¹¹⁵Xe in the d5/2–g7/2 shell model with a surface delta force, spin 5/2

¹¹⁵Xe is modelled as four protons and eleven neutrons outside an inert ¹⁰⁰Sn core, in the finite basis of the orbits 1d5/2 and 0g7/2 at ε = 0 and 0.2 MeV. They interact only through the surface delta force −4πA δ(Ω₁₂), with all radial integrals set to 1 and A = 0.2 MeV for pairs of isospin 0 and 0.15 MeV for isospin 1. Bound E, the lowest of the 2,807 levels with spin I = 5/2.

After allowing for any numerical error, bounds are rounded outwards (lower ones down, upper ones up). Gaps come from the printed numbers, and each set of other percentages is rounded to sum to 100%, counting any unlisted rest.

Diagonal elements of the interaction V, in MeV:
d5/2–d5/2, J = 0…5: −0.45, −0.33, −0.10, −0.18, −0.04, −0.29
d5/2–g7/2, J = 1…6: −1.03, −0.37, −0.25, −0.25, −0.11, −0.33 (T = 0) and 0, −0.03, 0, −0.08, 0, −0.21 (T = 1)
g7/2–g7/2, J = 0…7: −0.60, −0.42, −0.14, −0.20, −0.07, −0.19, −0.03, −0.33
Between J = 0 pairs in d5/2, g7/2, V ≈ [−0.45, −0.52; −0.52, −0.60].

Average over all determinants of protons (d5/2)⁴, neutrons (d5/2)⁶ (g7/2)⁵. Pair counts times means of the unrounded V, isospin 0 then 1, are 14·(−0.257) + 31·(−0.090) for d5/2–d5/2, 10·(−0.300) + 40·(−0.075) for d5/2–g7/2 and 10·(−0.086) for g7/2–g7/2. With Σε = 1, this centroid, taken without regard to spin, is −12.25.

H is the sum over 105 pairs of V + (ε₁ + ε₂)/14, whose lowest eigenvalues, with their (J, T), are at least −1.384 (1, 0), −1.034 (0, 1), −0.364 (1, 0), −0.360 (2, 0) and −0.354 (3, 0). So E ≥ 105·(−1.384) ≥ −145.32. By Sasaki's bound one pair state holds at most (15 − 1)/2 = 7 pairs, so filling the multiplets gives E ≥ 21·(−1.384) + 21·(−1.034) + 21·(−0.364) + 35·(−0.360) + 7·(−0.354) ≥ −73.50.

Minimizing ⟨H⟩ over two-body density matrices that obey necessary conditions gives a lower bound. Coupled to good angular momentum, the matrix has 43 entries, with ⟨I²⟩ = 35/4 (which fixes the spin only on average) and ⟨T²⟩ ≥ 63/4. D, Q and G require ⟨O†O⟩ ≥ 0 for O = aa, a†a† and a†a, and T1 and T2 require ⟨O†O + OO†⟩ ≥ 0 for a†a†a† and a†a†a, in blocks labelled by the rank and isospin of O. Where a row's optimum clearly violates a block not yet imposed, one is named. The last row gives up isospin averaging, to fix exactly Z = 4 valence protons.
conditions | blocks, largest size | E ≥ | gap | violated eigenvalue | time
D | 14, 3 | −70.97 | 2510% | G(1, 0): −4.6 | 20 ms
DQ | 28, 3 | −55.53 | 1824% | G(1, 0): −3.5 | 40 ms
DG | 30, 4 | −18.15 | 162% | Q(3, 0): −0.066 | 40 ms
DQG | 44, 4 | −18.05 | 158% | T2(5/2, 1/2): −0.33 | 40 ms
+T1 | 63, 17 | −17.66 | 140% | T2(5/2, 1/2): −0.24 | 0.2 s
+T2 | 84, 49 | −16.09 | 71% | – | 0.6 s
+sharp Z | 88, 97 | −15.28 | 35% | – | 5 s
From above, diagonalization (25,773 states, 8 s) gives −14.50. So −15.28 ≤ E ≤ −14.50 MeV, with the lower bound from the +sharp Z row, whose own certificate isn't printed. Gaps to that upper bound are shares of 2.25 MeV, the trial state's gain below the centroid.

In the trial state, the DQG certificate's squares make up its gap of 3.55 MeV (G 91%, Q 9%). Of its 16 G blocks, these matter most. Listed, from unrounded values, are the lowest eigenvalue at the DQ optimum, the MeV lost if the block is dropped, its squares' value in the trial state, and the main transitions in its leading square.
block | eigenvalue | loss | value | transitions
(1, 0) | −3.52 | 6.7 | 0.13 | 43% g7/2→d5/2, 26% d5/2→g7/2, 18% d5/2→d5/2
(3, 0) | −1.80 | 4.7 | 0.15 | 45% g7/2→g7/2, 31% d5/2→d5/2, 15% g7/2→d5/2
(5, 0) | −2.08 | 3.6 | 0.20 | 38% g7/2→d5/2, 26% g7/2→g7/2, 24% d5/2→g7/2
(1, 1) | −1.38 | 1.7 | 1.49 | 36% g7/2→d5/2, 30% d5/2→g7/2, 24% g7/2→g7/2
(2, 1) | −0.84 | 0.055 | 0.29 | 41% g7/2→d5/2, 32% g7/2→g7/2, 22% d5/2→d5/2
(4, 1) | −0.45 | 0.051 | 0.34 | 37% g7/2→g7/2, 22% d5/2→d5/2, 22% g7/2→d5/2
(2, 0) | −1.86 | 0.028 | 0.03 | 77% g7/2→d5/2, 21% d5/2→g7/2
(3, 1) | −0.73 | 0.027 | 0.14 | 46% g7/2→g7/2, 27% g7/2→d5/2, 23% d5/2→g7/2

The orbits' occupations (uncertified), and the number of pairs in the fullest J = 0 isotriplet:
optimum | d5/2 | g7/2 | pairs
DQ | 6.00 | 9.00 | 19.64
DQG | 6.59 | 8.41 | 0.97
+T1 | 6.55 | 8.45 | 0.86
+T2 | 7.34 | 7.66 | 2.14
diagonalization | 7.06 | 7.94 | 3.00

With ⟨H⟩ ≤ −14.5 added, the last rung proves that the lowest state has, on average, 4.75 to 9.53 nucleons in d5/2 and 5.47 to 10.25 in g7/2. So d5/2 holds at least 0.47 fewer than the 10 of simple filling.